The equation of state of the Hubbard model on a chain with four-rings, pentagons and four sites per cell

Spin-½ electrons move on an infinite one-dimensional lattice with sites A, B, C and D in each cell. Each cell's bonds, with the far end's cell offset in brackets, are of four types:
  α: A–B, C–D
  β: A–D, B–C
  γ: A–B(1), D–C(1)
  δ: C–A(1)
Coordination numbers are 4 for A and C, and 3 for B and D.

  H = −Σ_bonds t T_ij + Σ_sites U d_i,

with T_ij = Σ_σ (c†_iσ c_jσ + h.c.), n_i = n_i↑ + n_i↓ and d_i = n_i↑ n_i↓. Here t = 1 and U = 8. Let e(n) be the ground-state energy per site at n electrons per site. What do bounds on it prove about the chemical potential, the charge gap at n = 1 and phase separation?

Bounds are rounded outwards (lower ones down, upper ones up), and the lines' intercepts down. Percentages come from the printed numbers.

Lower bounds come from Anderson's argument. In a symmetry-averaged state equivalent terms have equal means, so one cell of H − μ Σ n_i has the same mean as any cluster operator h with the same total coefficient for each type of term. That mean is at least the lowest level of h over all particle numbers, or the sum of these if several clusters share h. The equivalent sites are A ~ C and B ~ D. The coefficients are optimized on the sites A0 C0 D0 C1 (I) and B0 C0 D0 A1 (II), and then on A0 B0 C0 D0 A1 B1 C1 D1, there with T_ij and S_i·S_j allowed on further pairs (S_i the spin at i), in 5 s a point. Sites are named by position, so B1 is site B of cell 1. Upper bounds are from matrix-product states of bond dimension up to 56. The gap between the two is given relative to the energy that the upper bound gains over uncorrelated sites, filled at random so as to minimize just the on-site terms.

At n = 1, with sites numbered from 1 as listed, the coefficients on four sites, at μ = 4, round to
  h on I = −1.27 T_23 − 1.27 T_13 − 2 T_34 + 4 d_4 + 16 d_3 − 2 n_4 − 8 n_3.
  h on II = −0.73 T_23 − 0.73 T_12 − T_24 + 10.53 d_2 + 1.47 d_4 − 5.26 n_2 − 0.74 n_4.
With 0, 1, 2, … electrons the lowest levels are about 0.00, −8.94, −12.01, −12.264, −12.264, −12.264, −12.01, −8.94, 0.00 on I; 0.00, −5.65, −6.97, −7.111, −7.111, −7.111, −6.97, −5.66, 0.00 on II. The proved minima give e ≥ [−12.2645 − 7.1107 + 4 × 4]/4 ≥ −0.844.

The table's other lower bounds, including all those on 8 sites, come from separate certificates that are not shown. Unless stated otherwise, what follows uses the better lower bound in each row. Each certificate holds at every density, as a line of slope μ below e(n).
n | lower bound, 4 sites | lower bound, 8 sites | upper bound | uncorrelated sites | gap | the better bound's line
1/4 | −0.876 | −0.826 | −0.713 | 0 | 16% | −0.181 − 2.582n
1/2 | −1.464 | −1.070 | −0.955 | 0 | 12% | −0.819 − 0.503n
3/4 | −1.368 | −1.005 | −0.838 | 0 | 20% | −1.681 + 0.901n
1 | −0.844 | −0.632 | −0.449 | 0 | 41% | −4.349 + 3.717n
5/4 | 0.632 | 0.854 | 1.091 | 2.000 | 26% | −7.743 + 6.877n
3/2 | 2.536 | 2.819 | 2.981 | 4.000 | 16% | −9.841 + 8.44n
7/4 | 5.124 | 5.280 | 5.341 | 6.000 | 9.3% | −12.702 + 10.275n
Exactly, e(0) = 0 and e(2) = 8.

Since e is convex, its slopes on either side of n lie between those of any chords to a lower and a higher density. The best chords give:
  n = 1/4: μ ≥ (−0.826 − 0)/0.25 ≥ −3.31 and μ ≤ (−0.955 + 0.826)/0.25 ≤ −0.51
  n = 1/2: μ ≥ (−1.070 + 0.713)/0.25 ≥ −1.43 and μ ≤ (−0.838 + 1.070)/0.25 ≤ 0.93
  n = 3/4: μ ≥ (−1.005 + 0.955)/0.25 ≥ −0.20 and μ ≤ (−0.449 + 1.005)/0.25 ≤ 2.23
  n = 1: μ ≥ (−0.632 + 0.838)/0.25 ≥ 0.82 and μ ≤ (1.091 + 0.632)/0.25 ≤ 6.90
  n = 5/4: μ ≥ (0.854 + 0.449)/0.25 ≥ 5.21 and μ ≤ (2.981 − 0.854)/0.25 ≤ 8.51
  n = 3/2: μ ≥ (2.819 − 1.091)/0.25 ≥ 6.91 and μ ≤ (5.341 − 2.819)/0.25 ≤ 10.09
  n = 7/4: μ ≥ (5.280 − 2.981)/0.25 ≥ 9.19 and μ ≤ (8 − 5.280)/0.25 ≤ 10.88
The charge gap at n = 1, the jump of the slope, is at most 6.90 − 0.82 = 6.08. Chords cannot show that it is positive.

If two densities coexist, e is linear between them. That rules out these pairs, and any that enclose them:
  0 and 1/2: mixed with weights 1/2 and 1/2, they have energy at least −0.535, but e(1/4) ≤ −0.713;
  1/4 and 3/4: mixed with weights 1/2 and 1/2, they have energy at least −0.916, but e(1/2) ≤ −0.955;
  3/4 and 5/4: mixed with weights 1/2 and 1/2, they have energy at least −0.076, but e(1) ≤ −0.449;
  1 and 3/2: mixed with weights 1/2 and 1/2, they have energy at least 1.093, but e(5/4) ≤ 1.091;
  5/4 and 7/4: mixed with weights 1/2 and 1/2, they have energy at least 3.067, but e(3/2) ≤ 2.981;
  3/2 and 2: mixed with weights 1/2 and 1/2, they have energy at least 5.409, but e(7/4) ≤ 5.341.

At a given μ the density minimizes e − μn. A line a + sn and a trial value Φ of e − μn then require a + (s − μ)n ≤ Φ.
  At μ = 0 the state with n = 1/2 reaches −0.955, so n ≥ (−0.955 + 0.181)/(−2.582) ≥ 0.29 and n ≤ (−0.955 + 1.681)/0.901 ≤ 0.81.
  At μ = 2.5 the state with n = 1 reaches −2.949, so n ≥ (−2.949 + 1.681)/(0.901 − 2.5) ≥ 0.79 and n ≤ (−2.949 + 7.743)/(6.877 − 2.5) ≤ 1.10.
  At μ = 5 the state with n = 1 reaches −5.449, so n ≥ (−5.449 + 1.681)/(0.901 − 5) ≥ 0.91 and n ≤ (−5.449 + 7.743)/(6.877 − 5) ≤ 1.23.
  At μ = 7.5 the state with n = 5/4 reaches −8.284, so n ≥ (−8.284 + 4.349)/(3.717 − 7.5) ≥ 1.04 and n ≤ (−8.284 + 12.702)/(10.275 − 7.5) ≤ 1.60.